Temple and Lehmann bounds for a sum of two powers in two dimensions, |m| = 1

In the continuum in two dimensions, H = −∇² + V(r) (ħ = 1, mass ½), with V(r) = r² + 15r^(3/2). Bound the lowest level E with |m| = 1, using N-term polynomials in r times r^(3/2) e^(−3r) or in r² times r^(3/2) e^(−1.75r²) as reduced radial functions. Errors are relative to the kinetic energy.

Bounds are rounded outwards (lower ones down, upper ones up), and Temple's parameter ρ is rounded down. Errors and the gap come from the printed numbers.

Temple's bound, E ≥ ⟨H⟩ − σ²/(ρ − ⟨H⟩) with σ² = ⟨H²⟩ − ⟨H⟩², follows from (H − E)(H − ρ) ≥ 0. It needs a ρ above ⟨H⟩ and no higher than the rest of this sector's spectrum. Interval arithmetic shows V + 0.75/r² ≥ 98.648 + 0.110544/sinh²(0.4r) − 96.7856 sech²(0.4r). That Pöschl–Teller potential, a constant plus α²s(s − 1)/sinh²(αr) − α²b(b + 1) sech²(αr) with α = 0.4, s = 1.47 and b = 24.1, adds −α²(b − s − 2n)² to that constant for n nodes. It therefore has its second level at 98.648 − (0.4·20.63)² ≈ 30.55, so take ρ = 30.5. For reference, node counting gives 16.9738561 < E < 16.9738562, with a kinetic energy near 7.35. The tables give the N-term Ritz upper bound, that state's variance and Temple bound, and Lehmann's lower bound. Brackets give errors from the middle of the node count's interval.

For u = r^(3/2) e^(−3r), Hu/u = 9/r − 9 + 15r^(3/2) + r². ⟨1/r⟩ = 2, ⟨r^(3/2)⟩ = 35√6 √π/256 ≈ 0.593579 and ⟨r²⟩ = 5/9 ≈ 0.555556, so ⟨H⟩ ≈ 18.4592. The square is 81/r² − 162/r + 81 + 270√r + 18r − 270r^(3/2) − 18r² + 225r³ + 30r^(7/2) + r⁴, so ⟨H²⟩ ≈ 486.00 − 324.00 + 81.00 + 213.69 + 12.00 − 160.27 − 10.00 + 125.00 + 17.68 + 0.65 ≈ 441.75 and σ² ≈ 101.0. Temple subtracts 101.0/12.04 ≈ 8.389.
With u normalized and ru added, the matrices of 1, H and H² are S ≈ [[1, 0.666667], [0.666667, 0.555556]], H ≈ [[18.4592, 11.7173], [11.7173, 11.49]] and G ≈ [[441.754, 201.298], [201.298, 278.998]]. From the unrounded entries, Ritz's equation is λ² − 55.0990λ + 673.221 ≈ 0. Lehmann's bound, the best Temple bound in the span, is the root below ρ of det(G − ρH − λ(H − ρS)), here λ² − 136.424λ + 1833.59 ≈ 0.
N | Ritz | its σ² | its Temple bound | Lehmann
1 | 18.46 (20%) | 101 | 10.07 (94%) | 10.07 (94%)
2 | 18.29 (18%) | 67.0 | 12.80 (57%) | 15.11 (25%)
3 | 17.18 (2.8%) | 9.49 | 16.46 (7.0%) | 16.69 (3.9%)
4 | 17.053 (1.1%) | 13.2 | 16.07 (12%) | 16.70 (3.7%)
6 | 16.986 (0.17%) | 1.03 | 16.909 (0.88%) | 16.950 (0.32%)
8 | 16.9766 (0.037%) | 0.749 | 16.921 (0.72%) | 16.961 (0.17%)
At N = 8 (60 ms), the Ritz state's innermost 1% of probability carries 73% of σ², and its outermost 1% carries 12%.

For u = r^(3/2) e^(−1.75r²), Hu/u = 14 + 15r^(3/2) − 11.25r². ⟨r^(3/2)⟩ ≈ 0.628539 and ⟨r²⟩ = 4/7 ≈ 0.571429, so ⟨H⟩ ≈ 16.99951. The square is 196 + 420r^(3/2) − 315r² + 225r³ − 337.5r^(7/2) + 126.5625r⁴, so ⟨H²⟩ ≈ 196.000000 + 263.986285 − 180.000000 + 114.197517 − 166.675014 + 61.989796 ≈ 289.49858 and σ² ≈ 0.5152. Temple subtracts 0.5152/13.50 ≈ 0.03816.
Adding r²u gives S ≈ [[1, 0.571429], [0.571429, 0.489796]], H ≈ [[16.9995, 9.89757], [9.89757, 10.7824]] and G ≈ [[289.499, 174.165], [174.165, 259.127]]. From the unrounded entries, Ritz's equation is λ² − 47.75763λ + 522.6665 ≈ 0. Lehmann's is λ² − 50.37566λ + 566.7528 ≈ 0.
N | Ritz | its σ² | its Temple bound | Lehmann
1 | 17.000 (0.36%) | 0.515 | 16.961 (0.17%) | 16.961 (0.17%)
2 | 16.985 (0.15%) | 0.314 | 16.961 (0.17%) | 16.961 (0.17%)
3 | 16.9751 (0.017%) | 0.0576 | 16.9708 (0.042%) | 16.9714 (0.033%)
4 | 16.97420 (0.0047%) | 0.0210 | 16.9726 (0.017%) | 16.9726 (0.017%)
6 | 16.973899 (0.00058%) | 0.00413 | 16.97359 (0.0036%) | 16.97359 (0.0036%)
8 | 16.973867 (0.00015%) | 0.00133 | 16.973768 (0.0012%) | 16.973768 (0.0012%)
At N = 8 (60 ms), the Ritz state's innermost 1% of probability carries 40% of σ², and its outermost 1% carries 13%.

With ρ = 30.5, the tables give at best 16.973768 ≤ E ≤ 16.973867, a gap of 0.0013%.